Bosons with frustrated hopping on the triangular superlattice at filling 1

Each site of the infinite triangular superlattice (a triangular lattice with A on one of its three sublattices and B on the others) holds any number of bosons, n = b†b. An A site (1/3 of all) has 6 AB bonds, and a B site has 3 AB bonds and 3 BB bonds.
H = Σ_AB K_ij + 2 Σ_BB K_ij + Σ u_i, with K_ij = b_i†b_j + h.c. and u = 30n(n − 1), to which B sites add −40n.
Bound e, the lowest energy per site at mean density ⟨n⟩ = 1.

Bounds and percentage ranges are rounded outwards (lower ends down, upper ends up). Gaps and other percentages come from the printed numbers.

Anderson's bound writes H as a sum of overlapping cluster Hamiltonians h, each at least its lowest level. A chemical potential handles the density: replacing u by v = u − 5.2n shifts e by −5.2. Each h conserves N = Σ n, so small N can be diagonalized (levels at or near the minimum are rounded down, to certified floors). For the tail of large N, h is bounded by a sum of one-site floors, since ±K_ij ≤ n_i + n_j.
An AB bond, from A to B, has h = K₁₂ + (1/6)v₁ + (1/9)v₂. On |0, 2⟩, |1, 1⟩, |2, 0⟩ it is [−152/45, √2, 0; √2, −53/9, √2; 0, √2, 124/15]. For N = 0…3 the lowest levels are 0, −5.25, −6.6368, −5.034. For whole n the floor is 5n² − (103/15)n ≥ 8n − 148/15 on A and (10/3)n² − (421/45)n ≥ 8n − 331/15 on B, so h ≥ 8N − 479/15, which is at least 0.0666 from N = 4 on.
A BB bond has h = 2K₁₂ + (2/9)(v₁ + v₂). On |0, 2⟩, |1, 1⟩, |2, 0⟩ it is [−304/45, 2√2, 0; 2√2, −904/45, 2√2; 0, 2√2, −304/45]. For N = 0…4 the lowest levels are 0, −12.044, −21.1969, −21.186, −16.503. For whole n the floor is (20/3)n² − (842/45)n ≥ 10n − 1384/45 on each end, so h ≥ 10N − 2768/45, which is at least −11.5112 from N = 5 on.
So e ≥ 5.2 + 2 × (−6.6368) − 21.1969 ≥ −29.271.

Trial states bound e from above. The best Gutzwiller product of one-site states that was found has n = 1. On-site energy −26.6667 and hopping 0 give e ≤ −26.666. Products of clusters of 2 and 1 sites, holding 1/3 of the BB bonds, give −26.755. Those of 3 sites, holding 1/3 of the AB bonds and 1/3 of the BB bonds, give −26.817. Those of 4 sites, holding 5/12 of the AB bonds and 5/12 of the BB bonds, give −26.853.

In the table, a cluster's bonds first have equal weights within a class, each with its share of its ends. Then each u, n and bond gets its own weight. The chemical potential is optimized for every entry. Sectors up to the listed N are certified one by one. Gaps from the reweighted bounds to −26.853 are relative to T = 0.354, the size of the hopping energy in the cluster product.
clusters | sites | N ≤ | states in the largest sector | e ≥ (equal) | e ≥ (reweighted) | gap | seconds
bonds | 2, 2 | 24 | 25 | −29.270 | −28.966 | 597% | 0.7
pairs of adjacent bonds of one class | 3, 3, 3 | 8 | 45 | −28.598 | −28.339 | 420% | 0.9
triangles | 3 | 8 | 45 | −27.793 | −27.793 | 266% | 0.1
two triangles on one bond | 4, 4 | 10 | 286 | −27.622 | −27.512 | 186% | 3

Once averaged over the lattice's symmetries, a state has the same ⟨n⟩, ⟨u⟩ and ⟨K⟩ throughout each class, and reweighting exploits that. The optimum of the equally weighted two triangles on one bond has these uncertified averages:
part | averages | its best share of the class's u or K
α: 1 A site of degree 3 | ⟨n⟩ = 0.94, ⟨u⟩ = 0.09 | 0.80
β: 1 B site of degree 3 | ⟨n⟩ = 1.01, ⟨u⟩ = −38.73 | 0.65
γ: 2 B sites of degree 2 | ⟨n⟩ = 1.02, ⟨u⟩ = −38.52 | 0.28
1 AB bond α–β | ⟨K⟩ = 0.15 | 0.53
2 AB bonds α–γ | ⟨K⟩ = −0.57 | 0.33
2 BB bonds β–γ | ⟨K⟩ = −0.63 | 0.94
δ: 2 A sites of degree 2 | ⟨n⟩ = 0.98, ⟨u⟩ = 0.12 | 0.20
ε: 2 B sites of degree 3 | ⟨n⟩ = 1.02, ⟨u⟩ = −39.01 | 0.07
4 AB bonds δ–ε | ⟨K⟩ = −0.32 | 0.14
1 BB bond ε–ε | ⟨K⟩ = −0.47 | 0.06
After reweighting, ⟨u⟩ = 0.12 on A sites, ⟨u⟩ = −39.03 on B sites, ⟨K⟩ = −0.33 on AB bonds and ⟨K⟩ = −0.43 on BB bonds. Leaving the weights of n, of u or of the bonds unoptimized gives −27.532, −27.555 or −27.591. With all weights free, also making equivalent sites agree on every P(n) up to n = 4 adds nothing visible. Thus −27.512 ≤ e ≤ −26.853, and the Gutzwiller bound is too high by 52% to 239% of T.

With the hopping scaled by s, using reweighted two triangles on one bond:
s | e ≥ | Gutzwiller e ≤ | its largest |⟨b⟩|
1/4 | −26.729 | −26.666 | 0
1/2 | −26.901 | −26.666 | 0
3/4 | −27.166 | −26.666 | 0
5/4 | −27.929 | −26.667 | 0.13
3/2 | −28.410 | −26.829 | 0.52
2 | −29.555 | −27.736 | 0.75
As e is concave in s, the true hopping energy at s = 1 is at least (−29.555 + 26.853)/1 = −2.702 and at most (−26.853 + 26.729)/0.75 < −0.165.